A two-dimensional donor with mass ratio 0.1, odd in z: bounding the mean square distance from the axis from both sides by a moment bootstrap

An electron moves in the xz plane at distance r from a charge 1 fixed at the origin, and at distance ρ from the z axis. Its mass is 0.1 along z and 1 across, so throughout, the z terms of ∇² and of products of gradients are divided by 0.1. E is the lowest level that is odd in z. In the crystal's effective atomic units
  H = −∇²/2 + V, with V = −1/r.
Take it as known from a trial state that E ≤ −0.0341551. The trial state's other means are not bounds, however. The task is to bound the mean square distance from the axis in the exact state, without a basis set.

The configurations are 0 ≤ ρ ≤ r. The lowest state is unique and has no nodes beyond those that its symmetry forces, so it is χ times a function of r and ρ², where χ = z. As ∇²χ = 0, ∇²(χf) = χΔf, where Δf = ∇²f + 2∇χ·∇f/χ. Then, off the axis,
  |∇r|² = 10 − 9ρ²/r², |∇ρ|² = 1, ∇r·∇ρ = ρ/r, Δr = 21/r + 9ρ²/r³, Δρ = 0.
The quantity to bound is the mean of O = ρ². In the trial state, which comes from a large variational calculation, this mean is about 32 (computed).

Let ψ be the lowest state, ⟨X⟩ the mean of X with weight |ψ|², and g = ∇ ln(ψ/χ). For any function f, ⟨f(H − E)⟩ = 0, which after integrating by parts reads
  ⟨f|g|²/2 + f(V − E) − Δf/4⟩ = 0.
For any vector field Y, integrating by parts gives
  ⟨Y·g + div Y/2⟩ = 0,
where div includes the weight |χ|², so that div(h∇v) = ∇h·∇v + hΔv. Here Y and ∇f must stay bounded near the charges, have no jumps, and grow at most like a power, so that no boundary term is left. The bootstrap keeps a few of these identities, forgets that they come from a wave function, and allows any probability distribution of the configuration and of g that satisfies them. The bound is the most extreme mean of any allowed distribution. An identity that this distribution already satisfies can't improve it alone. One that it violates may not either, if other distributions tie with it. To prove a bound, add the identities with multipliers, so that f and Y become sums, and κ multiplies the virial theorem, ⟨|g|²/2 − V′/2⟩ = 0, where V′ is the derivative of V with respect to a dilation, which multiplies each term by its degree in length. Completing the square in g gives
  ⟨f(V − E) − κV′/2 − Δf/4 + div Y/2 − |Y|²/(2(f + κ))⟩ ≤ 0, provided that f ≥ 0 and f + κ ≥ 0.
As f ≥ 0, this stays true with E raised to −0.0341551. Call the function in these brackets U. Then if O + U ≥ C everywhere, ⟨O⟩ ≥ C, and if O − U ≤ C everywhere, ⟨O⟩ ≤ C. “Proved” means that this was verified rigorously for all configurations by Bernstein subdivision. Proved bounds are rounded outwards. Limits are for ε → 0⁺, and a vanishing probability can still add to a mean that is large there. The distributions are rounded, so they meet even the kept identities only to within about 3% of their terms.

Each round scans a list of 17 simple identities for single additions, taking each f with its matching Y. It also looks for groups, by adding all the identities up to some degree and, if they gain, dropping the least useful in turn. It sets aside additions that gain too little, are numerically doubtful, or would bring more than 6 new identities or 14 in all. Of the rest it keeps the one with the largest estimate of ln(old gap/new gap)/(n + 1), even if another has a better bound. Here n is the number of identities added, and the gap is to the trial state's mean of O. Any other additions shown are picked afterwards, and only if their bounds are worse and don't nearly tie. The tests on the distributions also come afterwards, and play no part in the choice.

First the lower bound. Start with (1) and (2):
  (1) f = 1: ⟨|g|²⟩/2 − ⟨1/r⟩ − E = 0.
  (2) Y = ∇r: ⟨∇r·g⟩ + 21⟨1/r⟩/2 + 9⟨ρ²/r³⟩/2 = 0.
These alone give nothing beyond the range of O itself (computed).

Round 1. Some of the candidate identities:
  (3) Y = ρ∇ρ: ⟨ρ∇ρ·g⟩ + 1/2 = 0.
  (4) f = r: ⟨r|g|²⟩/2 − 21⟨1/r⟩/4 − 9⟨ρ²/r³⟩/4 − 1 − E⟨r⟩ = 0.
  (5) Y = r∇r: ⟨r∇r·g⟩ + 31/2 = 0.
  (6) The virial theorem, from ⟨[H, G]⟩ = 0 for the generator G of dilations: ⟨|g|²⟩/2 − ⟨1/r⟩/2 = 0.
  (7) f = ρ²: ⟨ρ²|g|²⟩/2 − 1/2 − ⟨ρ²/r⟩ − E⟨ρ²⟩ = 0.
  (8) Y = ρ²∇r: ⟨ρ²∇r·g⟩ + 23⟨ρ²/r⟩/2 + 9⟨ρ⁴/r³⟩/2 = 0.
Adding identities to those kept so far would give (computed):
  (6): no gain (meaning under about 1% of what is left to gain)
  (7) and (8): no gain
  (3), (4), (5) and (6): ⟨O⟩ ≥ 20
Keep (3), (4), (5) and (6). Leaving one of them out would give, for example (computed):
  (3), (4) and (5) alone: ⟨O⟩ ≥ 11
  (3), (4) and (6) alone: ⟨O⟩ ≥ 14
With f = 78 + 157.3r, Y = (210 + 13r)∇r + 110ρ∇ρ and κ = 2600, ⟨O⟩ ≥ 19.7 is proved.
One more round was tried, but did not end in a better proved bound.

Now the upper bound. Start with (1) and (2).
No bound is found with these alone, so the search first adds (7) and (8).
With f = 3150 + 65ρ² and Y = (300 + 3ρ²)∇r, ⟨O⟩ ≤ 69 is proved.
The allowed distribution with the largest ⟨O⟩ is about this one (computed), which no wave function has:
  probability 0.78 at r = 22.5, ρ = 9.3 (at 24° to the axis), with g = −0.0638∇r
  probability 0.22 at r = 10, ρ = 0 (along the axis), with g = −0.0952∇r

Round 1. Some of the candidate identities, tested on this distribution with E = −0.0341551:
  (6) as above.
    Here the left side is 0.0234 − 0.0283 ≈ −0.0049.
  (3) as above.
    Here the left side is −0.191 + 0.500 ≈ 0.309.
  (4) as above.
    Here the left side is 0.40 − 0.30 − 0.01 − 1.00 + 0.67 ≈ −0.24.
  (5) as above.
    Here the left side is −11.6 + 15.5 ≈ 3.9.
  (9) f = r²: ⟨r²|g|²⟩/2 − 31/2 − ⟨r⟩ − E⟨r²⟩ = 0.
    Here the left side is 7.8 − 15.5 − 19.8 + 14.2 ≈ −13.3.
  (10) Y = r²∇r: ⟨r²∇r·g⟩ + 41⟨r⟩/2 − 9⟨ρ²/r⟩/2 = 0.
    Here the left side is −234 + 405 − 13 ≈ 158.
Adding identities to those kept so far would give (computed):
  (6): ⟨O⟩ ≤ 65
  (4) and (5): ⟨O⟩ ≤ 62
  (3), (4), (5) and (6): ⟨O⟩ ≤ 53
  (9) and (10): no gain
Keep (3), (4), (5) and (6). Leaving one of them out would give, for example (computed):
  (3), (4) and (5) alone: ⟨O⟩ ≤ 56
  (3), (4) and (6) alone: ⟨O⟩ ≤ 59
With f = 20 + 327r + 42ρ², Y = (267 + 27r + 1.5ρ²)∇r + 60ρ∇ρ and κ = 2000, ⟨O⟩ ≤ 54 is proved.
The allowed distribution with the largest ⟨O⟩ is about this one (computed), which no wave function has:
  probability 0.64 at r = 19.4, ρ = 9 (at 28° to the axis), with g = −0.0775∇r − 0.0459∇ρ
  probability 0.36 at r = 9.6, ρ = 0 (along the axis), with g = −0.102∇r
  probability 4.9ε at r = 1/ε, ρ = 0 (far away, along the axis), with g = −0.0826∇r

Round 2. Some of the candidate identities, tested on this distribution with E = −0.0341551:
  (11) f = r³: ⟨r³|g|²⟩/2 − 123⟨r⟩/4 + 27⟨ρ²/r⟩/4 − ⟨r²⟩ − E⟨r³⟩ = 0.
    Here the left side tends to +∞.
  (12) Y = r³∇r: ⟨r³∇r·g⟩ + 51⟨r²⟩/2 − 9⟨ρ²⟩ = 0.
    Here the left side tends to −∞.
  (13) Y = rρ∇ρ: ⟨rρ∇ρ·g⟩ + ⟨r⟩/2 + ⟨ρ²/r⟩/2 = 0.
    Here the left side is −9.1 + 10.4 + 1.3 ≈ 2.6.
  (14) Y = ρ³∇ρ: ⟨ρ³∇ρ·g⟩ + 3⟨ρ²⟩/2 = 0.
    Here the left side is −38.2 + 77.8 ≈ 39.6.
  (15) f = rρ²: ⟨rρ²|g|²⟩/2 − ⟨r⟩/2 − 25⟨ρ²/r⟩/4 − 9⟨ρ⁴/r³⟩/4 − ⟨ρ²⟩ − E⟨rρ²⟩ = 0.
    Here the left side is 27.1 − 10.4 − 16.7 − 1.3 − 51.8 + 34.3 ≈ −18.8.
  (16) Y = rρ²∇r: ⟨rρ²∇r·g⟩ + 33⟨ρ²⟩/2 = 0.
    Here the left side is −650 + 855 ≈ 205.
  (9) as above.
    Here the left side tends to +∞.
  (10) as above.
    Here the left side tends to −∞.
Adding identities to those kept so far would give (computed):
  (11) and (12): ⟨O⟩ ≤ 52.0
  (15) and (16): no gain
  (11), (13), (14), (15) and (16): ⟨O⟩ ≤ 37.1
  (9) and (10): ⟨O⟩ ≤ 52.0
Keep (11), (13), (14), (15) and (16). Leaving one of them out would give, for example (computed):
  (13), (14), (15) and (16) alone: ⟨O⟩ ≤ 38.7
  (11), (13), (14) and (15) alone: ⟨O⟩ ≤ 47.4
With f = 70 + 86r + 7ρ² + 0.0015r³ + 3rρ², Y = (98 + 7r + 0.65ρ² + 0.24rρ²)∇r + (−30ρ + 3rρ + 0.544ρ³)∇ρ and κ = 1000, ⟨O⟩ ≤ 37.4 is proved.
One more round was tried, but did not end in a better proved bound.

Together, 19.7 ≤ ⟨O⟩ ≤ 37.4.